A ground-state mean from energy bounds: a compass model in a field on a pentagon

Each site has a spin ½ with Pauli matrices X, Y, Z, and a string is a product of these. Enclose ⟨O⟩ in any ground state, for
  (a) H = −Y₁Y₂ − 3Z₁Z₅ − 3X₂X₃ − Z₃Z₄ − X₄X₅ − Y₁ − Y₂ − Y₃ − Y₄ − Y₅
    O = Y₁ + Y₂ + Y₃ + Y₄ + Y₅
  (b) H = −2X₁X₂ − 2Z₁Z₅ − 2Z₂Z₃ − 2X₃X₄ − 2Y₄Y₅ − X₁ − X₂ − X₃ − X₄ − X₅
    O = X₁X₂ + X₃X₄

Bounds are rounded outwards (lower ones down, upper ones up). Percentages come from the rounded numbers as printed.

(a) For an upper bound, start from the state with Y₁ = Y₂ = Y₃ = Y₄ = Y₅ = 1. With c = cos θ and s = sin θ, U = exp(iθG/2) has U†PU = cP + i·sPG if P anticommutes with G. Apply U in turn for
  G = Z₁X₅, c₁ = 21/29, s₁ = −20/29
  G = X₂Z₃, c₂ = 21/29, s₂ = 20/29
  G = X₃Z₄, c₃ = 12/13, s₃ = −5/13
  G = X₄Z₅, c₄ = 12/13, s₄ = 5/13
Only products of the fixed strings have nonzero means in the starting state, so ⟨Y₁Y₂⟩ = c₁c₂ = 441/841, ⟨Z₁Z₅⟩ = −s₁ = 20/29, ⟨X₂X₃⟩ = s₂ = 20/29, ⟨Z₃Z₄⟩ = −c₂s₃c₄ = 1260/4901, ⟨X₄X₅⟩ = c₁s₄ = 105/377, ⟨Y₁⟩ = c₁ = 21/29, ⟨Y₂⟩ = c₂ = 21/29, ⟨Y₃⟩ = c₂c₃ = 252/377, ⟨Y₄⟩ = c₃c₄ = 144/169, ⟨Y₅⟩ = c₁c₄ = 252/377. This gives ⟨H⟩ = −441/841 − 3·(20/29) − 3·(20/29) − 1260/4901 − 105/377 − 21/29 − 21/29 − 252/377 − 144/169 − 252/377 ≤ −8.8351.

If K = H + λO has ⟨K⟩ ≥ L in every state, then in a ground state λ⟨O⟩ is at least L minus the trial energy.

For λ = 1/2, K = −Y₁Y₂ − 3Z₁Z₅ − 3X₂X₃ − Z₃Z₄ − X₄X₅ − (1/2)Y₁ − (1/2)Y₂ − (1/2)Y₃ − (1/2)Y₄ − (1/2)Y₅. On any set of mutually anticommuting strings P, Σ⟨P⟩² ≤ 1, because the operator Σ⟨P⟩P has the mean Σ⟨P⟩² and squares to that same number. These inequalities can be added with weights. The weighted sets
  3 × {Y₁Y₂, X₂X₃}
  3 × {X₂X₃, Y₂}
  5 × {X₂X₃, Z₃Z₄, Y₃}
  2 × {Z₃Z₄, X₄X₅, Y₄}
  3 × {Y₁Y₂, Z₁Z₅}
  3 × {Z₁Z₅, Y₁}
  5 × {Z₁Z₅, X₄X₅, Y₅}
add up to 6⟨Y₁Y₂⟩² + 11⟨Z₁Z₅⟩² + 11⟨X₂X₃⟩² + 7⟨Z₃Z₄⟩² + 7⟨X₄X₅⟩² + 3⟨Y₁⟩² + 3⟨Y₂⟩² + 5⟨Y₃⟩² + 2⟨Y₄⟩² + 5⟨Y₅⟩² ≤ 24. By Cauchy–Schwarz, with each squared coupling divided by its coefficient in that sum,
  ⟨K⟩² ≤ 24·(1/6 + 9/11 + 9/11 + 1/7 + 1/7 + (1/4)/3 + (1/4)/3 + (1/4)/5 + (1/4)/2 + (1/4)/5) = 22919/385,
so ⟨O⟩ ≥ (−√(22919/385) + 8.8351)/(1/2) ≥ 2.239.

For λ = −1, K = −Y₁Y₂ − 3Z₁Z₅ − 3X₂X₃ − Z₃Z₄ − X₄X₅ − 2Y₁ − 2Y₂ − 2Y₃ − 2Y₄ − 2Y₅. The weighted sets
  1 × {Y₁Y₂, X₂X₃}
  4 × {X₂X₃, Y₂}
  4 × {X₂X₃, Z₃Z₄, Y₃}
  3 × {Z₃Z₄, X₄X₅, Y₄}
  1 × {Y₁Y₂, Z₁Z₅}
  4 × {Z₁Z₅, Y₁}
  4 × {Z₁Z₅, X₄X₅, Y₅}
add up to 2⟨Y₁Y₂⟩² + 9⟨Z₁Z₅⟩² + 9⟨X₂X₃⟩² + 7⟨Z₃Z₄⟩² + 7⟨X₄X₅⟩² + 4⟨Y₁⟩² + 4⟨Y₂⟩² + 4⟨Y₃⟩² + 3⟨Y₄⟩² + 4⟨Y₅⟩² ≤ 21. By Cauchy–Schwarz,
  ⟨K⟩² ≤ 21·(1/2 + 9/9 + 9/9 + 1/7 + 1/7 + 4/4 + 4/4 + 4/4 + 4/3 + 4/4) = 341/2,
so ⟨O⟩ ≤ (√(341/2) − 8.8351) ≤ 4.223.

Hence 2.239 ≤ ⟨O⟩ ≤ 4.223, which is 20% of [−5, 5]. Numerically (uncertified) ⟨O⟩ ≈ 3.505.

(b) For an upper bound, start from the state with X₁ = X₂ = X₃ = X₄ = X₅ = 1. Apply U in turn for
  G = Z₄Y₅, c₁ = 15/17, s₁ = −8/17
  G = Y₁Z₅, c₂ = 12/13, s₂ = 5/13
  G = Z₂Y₃, c₃ = 12/13, s₃ = 5/13
Then ⟨X₁X₂⟩ = c₂c₃ = 144/169, ⟨Z₁Z₅⟩ = s₂ = 5/13, ⟨Z₂Z₃⟩ = s₃ = 5/13, ⟨X₃X₄⟩ = c₁c₃ = 180/221, ⟨Y₄Y₅⟩ = −s₁c₂ = 96/221, ⟨X₁⟩ = c₂ = 12/13, ⟨X₂⟩ = ⟨X₃⟩ = c₃ = 12/13, ⟨X₄⟩ = c₁ = 15/17, ⟨X₅⟩ = c₁c₂ = 180/221. This gives ⟨H⟩ = −2·(144/169) − 2·(5/13) − 2·(5/13) − 2·(180/221) − 2·(96/221) − 12/13 − 12/13 − 12/13 − 15/17 − 180/221 ≤ −10.2064.

For λ = 2, K = −2Z₁Z₅ − 2Z₂Z₃ − 2Y₄Y₅ − X₁ − X₂ − X₃ − X₄ − X₅. The weighted sets
  2 × {Z₂Z₃, X₂}
  2 × {Z₂Z₃, X₃}
  2 × {Z₁Z₅, X₁}
  3 × {Z₁Z₅, Y₄Y₅, X₅}
  2 × {Y₄Y₅, X₄}
add up to 5⟨Z₁Z₅⟩² + 4⟨Z₂Z₃⟩² + 5⟨Y₄Y₅⟩² + 2⟨X₁⟩² + 2⟨X₂⟩² + 2⟨X₃⟩² + 2⟨X₄⟩² + 3⟨X₅⟩² ≤ 11. By Cauchy–Schwarz,
  ⟨K⟩² ≤ 11·(4/5 + 4/4 + 4/5 + 1/2 + 1/2 + 1/2 + 1/2 + 1/3) = 814/15,
so ⟨O⟩ ≥ (−√(814/15) + 10.2064)/2 ≥ 1.419.

For λ = −4, K = −6X₁X₂ − 2Z₁Z₅ − 2Z₂Z₃ − 6X₃X₄ − 2Y₄Y₅ − X₁ − X₂ − X₃ − X₄ − X₅. The weighted sets
  2 × {X₁X₂, Z₂Z₃}
  1 × {Z₂Z₃, X₂}
  1 × {Z₂Z₃, X₃}
  2 × {Z₂Z₃, X₃X₄}
  4 × {X₁X₂, Z₁Z₅}
  1 × {Z₁Z₅, X₁}
  4 × {X₃X₄, Y₄Y₅}
  1 × {Z₁Z₅, Y₄Y₅, X₅}
  1 × {Y₄Y₅, X₄}
add up to 6⟨X₁X₂⟩² + 6⟨Z₁Z₅⟩² + 6⟨Z₂Z₃⟩² + 6⟨X₃X₄⟩² + 6⟨Y₄Y₅⟩² + ⟨X₁⟩² + ⟨X₂⟩² + ⟨X₃⟩² + ⟨X₄⟩² + ⟨X₅⟩² ≤ 17. By Cauchy–Schwarz,
  ⟨K⟩² ≤ 17·(36/6 + 4/6 + 4/6 + 36/6 + 4/6 + 1 + 1 + 1 + 1 + 1) = 323,
so ⟨O⟩ ≤ (√323 − 10.2064)/4 ≤ 1.942.

Hence 1.419 ≤ ⟨O⟩ ≤ 1.942, which is 13% of [−2, 2]. Numerically ⟨O⟩ ≈ 1.703.